Heat-bath dynamics of sequences of 3 letters with forbidden neighbours

Each site of an infinite chain holds one of a, b, c. There may be no string bb or cc. A configuration's weight has a factor 3 for each a and 2 for each b. At rate 1 each site is redrawn given all the others. Bound the generator's gap Δ in equilibrium.

All bounds are rounded outwards (lower ones down, upper ones up). The percentage width comes from the printed bounds, as does the percentage after “at least”, which is rounded down.

Minus the generator is H = Σhᵢ, with projectors hᵢ = 1 − (conditional average over site i). In each context, with a dot for that site, the odds of a:b:c are
3:2:1 in a·a
3:0:1 in a·b b·a b·b
3:2:0 in a·c c·a c·c
Elsewhere its value is forced.
The moves connect all fillings of 2 or more sites, so only constants are invariant.

Path coupling gives Δ ≥ κ if a one-site difference between two copies always heals faster, by κ, than it spreads. The same update rule extends to forbidden configurations, so the copies may pass through those. The difference heals at rate 1, and spreads at the total variation by which it shifts a neighbour's law. When the site beyond is a, b, c, that is:
difference | either side | worst total
a/b | 1/3, 0, 2/5 | 4/5
a/c | 1/6, 1/4, 0 | 1/2
b/c | 2/5, 1/4, 2/5 | 4/5
So κ = 1 − 4/5 = 1/5.

H² is H plus anticommutators, and only nearby ones can be negative. They obey {hᵢ,hⱼ} ≥ −c(hᵢ + hⱼ), with c the largest canonical correlation below 1 between the two sites, given the rest. The leading cases, one for each nonzero value:
context | joint weights | c²
a··a | [[9,6,3], [6,0,2], [3,2,0]] | 400x² − 60x + 1 = 0, x = (3 + √5)/40
a··b | [[9,0,3], [6,0,2], [3,0,0]] | 1/24
a··c | [[9,6,0], [6,0,0], [3,2,0]] | 2/15
b··b | [[3,0,1], [0,0,0], [1,0,0]] | 1²/(4·1·4·1) = 1/16
c··c | [[3,2,0], [2,0,0], [0,0,0]] | 4²/(5·2·5·2) = 4/25
So c ≤ 2/5: H² ≥ (1 − 2c)H gives Δ ≥ 1/5.

The transfer matrix on a, b, c is [[3,2,1], [3,0,1], [3,2,0]]. From x³ − 3x² − 11x − 6 = 0 its top eigenvalue is 5.293, with left vector (1, 0.4838, 0.2804) and right (1, 0.7257, 0.8411). Unrounded, these give P(aa) = 0.357, P(ab) = 0.173, P(ac) = 0.100, P(ba) = 0.173, P(bc) = 0.0485, P(ca) = 0.100, P(cb) = 0.0485.

Upper bounds. A test function Σₓe^(ikx)uₓ gives Δ ≤ f/S, its Dirichlet form over its variance, per site. Below, [w] is 1 where the string w occurs and 0 elsewhere. For u = [b] at k = π, f sums probability × rate × |change|² over one direction of each move that contributes: a(b→a)a 0.135 × 1/2 × 1; a(b→a)c 0.0378 × 3/5 × 1; a(c→b)a 0.0675 × 1/3 × 1; c(b→a) 0.0485 × 3/5 × 1. S is the Fourier sum of the covariances at all distances, and both come from unrounded values. The best few distinct bounds from each length of string, with k the best multiple of π/2 or π/3 for each u:
u | mean | covariance at distance 0, 1, … | k | S | f | Δ ≤
[a] | 0.630 | 0.233, −0.0399, 0.00785 | π | 0.3334 | 0.2138 | 0.642
[b] | 0.221 | 0.172, −0.0490, 0.0142 | π | 0.311 | 0.142 | 0.457
[a] − [b] | 0.409 | 0.684, −0.156, 0.0397 | π | 1.106 | 0.5941 | 0.538
[b] − [c] | 0.0727 | 0.365, −0.102, 0.0295 | π | 0.653 | 0.304 | 0.466
[ab] | 0.173 | 0.143, −0.0299, 0.00715 | π | 0.2223 | 0.1490 | 0.671
[ac] | 0.100 | 0.0901, −0.0100, 0.000697 | π | 0.1111 | 0.1098 | 0.989
[aba] | 0.135 | 0.117, −0.0182, 0.0107 | π | 0.179 | 0.161 | 0.900
[bab] | 0.0474 | 0.0451, −0.00225, 0.00791 | π | 0.0718 | 0.0872 | 1.22
Optimizing u on 2, 3, 4, 5, 6 sites (4, 10, 24, 58, 140 parameters, 0.1 s) gives Δ ≤ 0.4420, 0.433306, 0.433281, 0.433280, 0.433280 at k = π.

Lower bounds. Let εₘ be the least nonzero level of m consecutive terms with the worst fixed boundary. Terms more than 1 apart commute, so their products are ≥ 0, and ‖h‖ ≤ 1. Squaring the block and adding its translates, as Knabe did, then gives Δ ≥ (mεₘ − 1)/(m − 1). Gosset and Mozgunov's weights j(m + 1 − j) on the terms give (28/27)(ε₆ − 3/28) at m = 6. A semidefinite program also finds a γ for which H² − γH splits into positive m-term pieces and positive distant products, so Δ ≥ γ.
m | largest matrix | εₘ ≥ | that boundary | Knabe | Gosset–Mozgunov | unknowns in the program | γ | seconds
2 | 7 | 3/5 | c…c | 1/5 | 1/5 | 9 | 0.268 | 0.04
3 | 17 | 0.5503 | a…a | 0.325 | 0.347 | 79 | 0.420 | 0.06
4 | 41 | 0.5115 | a…a | 0.348 | 0.370 | 528 | 0.43310 | 0.2
5 | 99 | 0.4895 | a…a | 0.361 | 0.379 | 3244 | 0.433270 | 7
6 | 239 | 0.4757 | a…a | 0.370 | 0.382 | – | not run | 0.09

So 0.433270 ≤ Δ ≤ 0.433280, a width of 0.0023% of the upper bound. The level ε₆ exceeds Δ by at least 9.7%.